Two-electron density-matrix bounds for the 1-cyanovinyl radical (H₂CCCN), (7e, 7o)

The model geometry is planar C2v, with these bond lengths in Å: C1–C2 1.31; C2–C3 1.34; C3–N 1.18; C1–H1, C1–H2 1.09. Angles: C1–C2–C3 180°, C2–C3–N 180°, H1–C1–C2 122°. H is the Coulomb Hamiltonian of 7 electrons in the 7 natural orbitals of a ²B₂ CASSCF/cc-pVDZ solution, with 10 inner orbitals (9 a₁, 1 b₂) kept full. This finite model is defined by its integrals in double precision, and its lower bounds say nothing about the continuum.

Orbitals (C2v labels; main atomic weights):
1 (b₁): π(C2–C3, C3–N); C3 2p 40%, N 2p 28%, C2 2p 23%
2 (b₂): in-plane π(C2–C3, C3–N); C3 2p 49%, N 2p 40%
3 (b₁): π(C1–C2); C1 2p 40%, C2 2p 28%, N 2p 25%
4 (b₂): nonbonding; C2 2p 67%, N 2p 26%
5 (b₁): π*(C1–C2, C3–N); C1 2p 40%, N 2p 25%, C2 2p 22%
6 (b₂): in-plane π*(C2–C3, C3–N); C3 2p 50%, N 2p 33%
7 (b₁): π*(C–C, C–N); C3 2p 39%, C2 2p 27%, N 2p 22%

The determinant Φ with occupations |2221000⟩ and unpaired spins up lies at −169.1140 hartree. E is H's lowest doublet eigenvalue, in millihartree (mEh) from there, and −E will be called the correlation energy. How closely does each positivity condition bound E, and what does it forbid?

Energy bounds are rounded outwards (lower ones down, upper ones up). The gaps and percentages that follow come from the printed numbers, and are rounded down where marked ≥.

⟨H⟩ is linear in the one- and two-electron density matrices (the moments), so its minimum under conditions that every state obeys is a lower bound, here certified in interval arithmetic. The minimizing moments are called the optimum. With annihilators a, occupations n = a†a and their total N, ⟨B†B⟩ ≥ 0 for any linear combination B of monomials aa (D), a†a† (Q) or a†a (G). For aaa (T1) or a†aa (T2), the three-electron terms cancel in ⟨B†B + BB†⟩ ≥ 0. With S_z = S = 1/2, the sum rules are ⟨X(N↑ − 4)⟩ = ⟨X(N↓ − 3)⟩ = ⟨XS₊⟩ = 0 for X = 1 or a†a. They fix 6 ↑↑, 12 ↑↓ and 3 ↓↓ electron pairs, and 3, 12 and 6 hole pairs. The 903 distinct moments fill blocks of these sizes.
operators | A₁ | A₂ | B₁ | B₂
D, Q, ΔS_z = 0 | 25 | 24 | 0 | 0
D, Q, ΔS_z = ±1 | 9 | 12 | 0 | 0
G, ΔS_z = 0 | 50 | 48 | 0 | 0
G, ΔS_z = ±1 | 25 | 24 | 0 | 0
T1, ΔS_z = ±1/2 | 0 | 0 | 72 | 75
T1, ΔS_z = ±3/2 | 0 | 0 | 16 | 19
T2, ΔS_z = ±1/2 | 0 | 0 | 244 | 246
T2, ΔS_z = ±3/2 | 0 | 0 | 72 | 75

H couples Φ by V = 97 mEh to a function with occupations |2201200⟩ that lies Δ = 549 above it, so those two alone reach about Δ/2 − √(V² + Δ²/4) = −17. Full CI (392 ²B₂ functions) gives a state Ψ with the leading weights |2221000⟩ 0.871, |2201200⟩ 0.030, |1211101⟩ 0.018, |2121010⟩ 0.018, |2021020⟩ 0.0089, |2211100⟩ 0.0055 and occupations 1.941, 1.933, 1.888, 1.004, 0.121, 0.063, 0.050. Ψ proves E ≤ −123.478 and is numerically exact, so a lower bound's gap to that is its own slack. Among cheaper upper bounds, CISD (85 functions) gives −113.3, CISDT (233 functions) gives −117.4 and CISDTQ (353 functions) gives −123.23, with excitations counted by orbital occupations.

In the ladder, Pauli caps each spin orbital at one electron. An eigenvalue is the least value of a condition's mean square over B with coefficients of norm 1, and the last column has those below −10⁻⁵ of the next two conditions, at each optimum.
conditions | E ≥ | gap | gap over −E | seconds | eigenvalues
D | −2666 | 2542.522 | 2059% | 0.7 | Q −2.5, G −8.8
D+Pauli | −2513 | 2389.522 | 1935% | 0.6 | Q −1.0, G −4.5
DQ | −963 | 839.522 | 680% | 0.7 | G −1.7, T1 −0.49
DG | −138.52 | 15.042 | 12% | 1 | Q −0.020, T1 −0.022
DQG | −136.50 | 13.022 | 11% | 1.1 | T1 −0.014, T2 −0.024
DQG+T1 | −129.39 | 5.912 | 4.8% | 2.4 | T2 −0.0062
DQG+T2 | −124.671 | 1.193 | 0.97% | 14 | –
DQG+T1+T2 | −124.671 | 1.193 | 0.97% | 16 | –

D alone lets orbital 2 [in-plane π(C2–C3, C3–N)] hold 2.35 electrons, and Pauli closes 6.0% of the D gap.

The D+Pauli optimum violates Q, for example on orbitals 2 [in-plane π(C2–C3, C3–N)] and 4 [nonbonding]. For B = a†₂↑a†₄↑, B†B = (1−n₂↑)(1−n₄↑) = 1 − n₂↑ − n₄↑ + n₂↑n₄↑ has the rounded mean 0.000 in Ψ, but −0.705 in that optimum. In all, Q closes 65% of the D+Pauli gap. Imposing this inequality alone gains next to nothing. All of Q on these 2 orbitals gives E ≥ −2358, or 10% of the gain from Q.

The DQ optimum violates G, for example on orbitals 3 [π(C1–C2)], 4 [nonbonding] and 5 [π*(C1–C2, C3–N)]. Take B₁ = a†₄↓a₃↓ and B₂ = a†₄↓a₅↓.
rounded mean of | Ψ | DQ
B₁†B₁ = n₃↓(1−n₄↓) = n₃↓ − n₃↓n₄↓ | 0.922 | 0.065
B₂†B₂ = (1−n₄↓)n₅↓ = n₅↓ − n₄↓n₅↓ | 0.055 | 0.045
B₁†B₂ = (1 − n₄↓)a†₃↓a₅↓ | −0.037 | −0.399
In the last column the cross term's size exceeds the Cauchy–Schwarz limit √(0.065×0.045) = 0.054. For B = B₁ + B₂, ⟨B†B⟩ = 0.065 + 0.045 − 2×0.399 = −0.688, against 0.903 in Ψ. In all, G closes 98% of the DQ gap. Imposing this 2×2 block alone gains next to nothing. All of G on these 3 orbitals gains next to nothing.

The DG optimum violates Q, for example on orbitals 1 [π(C2–C3, C3–N)], 3 [π(C1–C2)], 5 [π*(C1–C2, C3–N)] and 7 [π*(C–C, C–N)]. Take B₁ = a†₁↑a†₇↑ and B₂ = a†₃↑a†₅↑.
rounded mean of | Ψ | DG
B₁†B₁ = (1−n₁↑)(1−n₇↑) = 1 − n₁↑ − n₇↑ + n₁↑n₇↑ | 0.017 | 0.011
B₂†B₂ = (1−n₃↑)(1−n₅↑) = 1 − n₃↑ − n₅↑ + n₃↑n₅↑ | 0.013 | 0.006
B₁†B₂ = a₇↑a₁↑a†₃↑a†₅↑ = a†₃↑a†₅↑a₇↑a₁↑ | −0.014 | −0.014
In the last column the cross term's size exceeds the Cauchy–Schwarz limit √(0.011×0.006) = 0.008. For B = B₁ + B₂, ⟨B†B⟩ = 0.011 + 0.006 − 2×0.014 = −0.011, against 0.002 in Ψ. In all, Q closes 13% of the DG gap. Imposing this 2×2 block alone gives E ≥ −138.42, or 5.0% of the gain from Q. All of Q on these 4 orbitals gives E ≥ −138.10, or 21% of that gain.

The DQG optimum violates T1, for example on orbitals 1 [π(C2–C3, C3–N)], 5 [π*(C1–C2, C3–N)] and 7 [π*(C–C, C–N)]. For B = a₇↓a₅↓a₁↓ (braces are anticommutators), {B†, B} = n₁↓n₅↓n₇↓ + (1−n₁↓)(1−n₅↓)(1−n₇↓) = 1 − n₁↓ − n₅↓ − n₇↓ + n₁↓n₅↓ + n₁↓n₇↓ + n₅↓n₇↓ has the mean 0.002 in Ψ, but −0.006 in that optimum. In all, T1 closes 55% of the DQG gap. Imposing this inequality alone gives E ≥ −136.41, or 1.3% of the gain from T1. All of T1 on these 3 orbitals gives E ≥ −136.40, or 1.4% of that gain.

The DQG optimum violates T2, for example on orbitals 1 [π(C2–C3, C3–N)], 3 [π(C1–C2)] and 5 [π*(C1–C2, C3–N)]. Take B₁ = a†₅↑a₃↓a₁↓ and B₂ = a†₃↑a₅↓a₁↓.
rounded mean of | Ψ | DQG
{B₁†, B₁} = n₁↓n₃↓(1−n₅↑) + (1−n₁↓)(1−n₃↓)n₅↑ = n₅↑ + n₁↓n₃↓ − n₁↓n₅↑ − n₃↓n₅↑ | 0.907 | 0.908
{B₂†, B₂} = n₁↓(1−n₃↑)n₅↓ + (1−n₁↓)n₃↑(1−n₅↓) | 0.041 | 0.034
{B₁†, B₂} = −[n₁↓ + (1−n₁↓)]a†₃↑a†₃↓a₅↓a₅↑ = −a†₃↑a†₃↓a₅↓a₅↑ | 0.171 | 0.185
In the last column the cross term's size exceeds the Cauchy–Schwarz limit √(0.908×0.034) = 0.176. For B = B₁ − 5B₂, ⟨B†B + BB†⟩ = 0.908 + 25×0.034 − 10×0.185 = −0.092, against 0.222 in Ψ. In all, T2 closes 91% of the DQG gap. Imposing this 2×2 block alone gives E ≥ −136.48, or 0.2% of the gain from T2. All of T2 on these 3 orbitals gives E ≥ −136.39, or 0.9% of that gain.

T2 closes 80% of the DQG+T1 gap. Its eigenvalue −0.0062 at that optimum belongs to B = 0.44 a†₃↓a₅↓a₁↓ − 0.39 a†₇↑a₅↓a₅↑ + 0.28 a†₃↑a₅↓a₁↑ + 0.25 a†₄↑a₅↓a₂↑ − 0.17 a†₄↓a₆↓a₅↓ + …

The optima's moments, here and above, are uncertified. In this selection, n with no arrow counts both spins, and S is an orbital's spin.
rounded mean of | Ψ | DQG+T1+T2 | DQG+T1 | DQG | DQ
n₁ | 1.941 | 1.939 | 1.936 | 1.931 | 1.236
n₂ | 1.933 | 1.930 | 1.926 | 1.923 | 1.250
n₃ | 1.888 | 1.886 | 1.876 | 1.865 | 1.025
n₄ | 1.004 | 1.004 | 1.007 | 1.009 | 1.035
n₅ | 0.121 | 0.124 | 0.135 | 0.144 | 1.019
n₆ | 0.063 | 0.065 | 0.067 | 0.069 | 0.716
n₇ | 0.050 | 0.051 | 0.053 | 0.058 | 0.719
a†₅↑a†₅↓a₃↓a₃↑ | −0.171 | −0.172 | −0.174 | −0.185 | 0.076
a†₆↑a†₆↓a₂↓a₂↑ | −0.098 | −0.099 | −0.103 | −0.114 | −0.083
a†₅↑a†₅↓a₁↓a₁↑ | −0.069 | −0.070 | −0.070 | −0.066 | −0.107
S₅·S₇ | −0.015 | −0.015 | −0.013 | −0.012 | 0.077
S₁·S₃ | −0.014 | −0.014 | −0.012 | −0.008 | 0.050

So −124.671 ≤ E ≤ −123.478. CISD provably holds at least 113.3/136.50 ≥ 83.0% of the correlation energy by DQG, and 113.3/124.671 ≥ 90.8% by DQG+T1+T2.